Ground-state energy in 8 dimensions of jellium with the Riesz repulsion 1/r²

Identical classical particles lie in 8 dimensions at mean density 1, with the pair energy v(r) = 1/r². A uniform neutralizing background removes the k = 0 Fourier component. Bound e₀, the infimum of the energy per particle e over all periodic configurations, with any cell and any number of particles in it.

Bounds are rounded outwards (lower ones down, upper ones up). Gaps come from the printed bounds, and shares of the slack are rounded so that they add up.

The potential is a mixture of Gaussians, v = ∫ exp(−τr²) dμ with dμ = dτ. Each is positive and has a positive transform, so it contributes at least the larger of 0 and [(π/τ)⁴ − 1]/2, before the background is subtracted. So split v at τ = π into the narrow part s = exp(−πr²)/r² and the wide part w, with ŵ(k) = ∫₀^π (π/τ)⁴ exp(−π²k²/τ) dμ. Poisson summation gives
e = b + ½ Σ n s(r) + ½ Σ m ŵ(k),
where n is the mean number of partners at distance r, m ≥ 0 is the Bragg intensity at |k| > 0 (1 for each reciprocal vector of a lattice), and transforms use exp(−2πik·x). Both sums are nonnegative, as in Onsager's argument, so e₀ ≥ b = [−ŝ(0) − w(0)]/2 ≈ (−1.0472 − 3.14159)/2, which rounds down to −2.09440.

Crystals, with both sums taken over all shells and their tails bounded:
crystal | first two r (n) | ½ Σ n s | first two k (m) | ½ Σ m ŵ | e, at most
E₈ | 1.414 (240), 2 (2160) | 0.1130 | 1.414 (240), 2 (2160) | 0.1545 | −1.8269
D₈* | 1.091 (16), 1.542 (368) | 0.20540 | 1.297 (112), 1.834 (1136) | 0.25034 | −1.6386
D₈ | 1.297 (112), 1.834 (1136) | 0.1734 | 1.091 (16), 1.542 (368) | 0.3278 | −1.5932
A₈* | 1.082 (18), 1.431 (72) | 0.2399 | 1.233 (72), 1.743 (756) | 0.3125 | −1.5420
A₈ | 1.233 (72), 1.743 (756) | 0.2091 | 1.082 (18), 1.431 (72) | 0.3894 | −1.4959
ℤ⁸ | 1 (16), 1.414 (112) | 0.4046 | 1 (16), 1.414 (112) | 0.7155 | −0.9743
Carried to more digits, the first has e ≤ −1.82690742.

The sums can't both be small. For any radial Schwartz function g, Σ n g(r) − Σ m ĝ(k) = ĝ(0) − g(0), so g ≤ s and ĝ ≥ −ŵ give Cohn and Kumar's bound e₀ ≥ b + [ĝ(0) − g(0)]/2. One shell, the same in r and k, satisfies this identity for every cubic in x = πr² times e⁻ˣ if x² − 9x + 15 = 0 and n = m = eˣ/((1/2)x − 1). The larger root is x = 6.791, so r = 1.4703 and n = 371.5. A cubic can thus gain at most (371.5/2)(0.0005197 + 0.0006953), which rounds up to 0.226. With x = πr² and y = πk², the transform takes x, x², x³ times e⁻ˣ to 4 − y, 20 − 10y + y², 120 − 90y + 18y² − y³ times e⁻ʸ. So
g = (−0.337 − 0.00452x + 0.0641x² − 0.0068x³) e⁻ˣ has
ĝ = (0.11092 − 0.02448y − 0.0583y² + 0.0068y³) e⁻ʸ.
Interval arithmetic proves both inequalities for this pair, which gains 0.22396: e₀ ≥ −1.871.

Optimized polynomials, verified in the same way. Gaps are relative to the correlation energy, 1.827, by which the upper bound undercuts the 0 of uncorrelated particles. The shells (uncertified) are the first with a weight over 0.001 in the relaxed optimum, the cheapest n, m ≥ 0 that obey Poisson's formula to that degree. No configuration need have them.
degree | r (n) | k (m) | lower bound | gap | seconds
3 | 1.47 (372) | 1.47 (372) | −1.8687 | 2.3% | 0.1
7 | 1.425 (262), 2.075 (3546) | 1.425 (262), 2.075 (3546) | −1.83463 | 0.42% | 0.2
11 | 1.417 (245), 2.02 (2488) | 1.417 (245), 2.02 (2488) | −1.82872 | 0.099% | 0.2
19 | 1.414 (240), 2.002 (2187) | 1.414 (240), 2.002 (2187) | −1.827044 | 0.0075% | 0.3
31 | 1.414 (240), 2 (2161) | 1.414 (240), 2 (2161) | −1.82691270 | 0.00029% | 0.6
So −1.82691270 ≤ e₀ ≤ −1.82690742. Cohn, Kumar, Miller, Radchenko and Viazovska proved the E₈ lattice optimal for every Gaussian, so it is the true ground state here.

On the E₈ crystal, the slack n (s − g)/2 or m (ŵ + ĝ)/2 of the last g is shared as under 0.1% at r = 1.414, 0.1% at r = 2, 0.2% at r = 2.449, under 0.1% at k = 1.414, under 0.1% at k = 2, 0.2% at k = 2.449 and 99.5% farther out.

With the g of degree 31, Σ n (s − g) is at most twice the gap of 5.28×10⁻⁶ in any configuration at least as good as the best crystal here. For r ≤ 1.15, s − g ≥ 0.0067, so a particle averages at most 0.0016 partners there, where an ideal gas has 12. For r ≤ 1.25, s − g ≥ 0.0014, so a particle averages at most 0.0076 partners there, where an ideal gas has 24. For 1.55 ≤ r ≤ 1.75, s − g ≥ 4.2×10⁻⁵, so a particle averages at most 0.26 partners there, where an ideal gas has 222.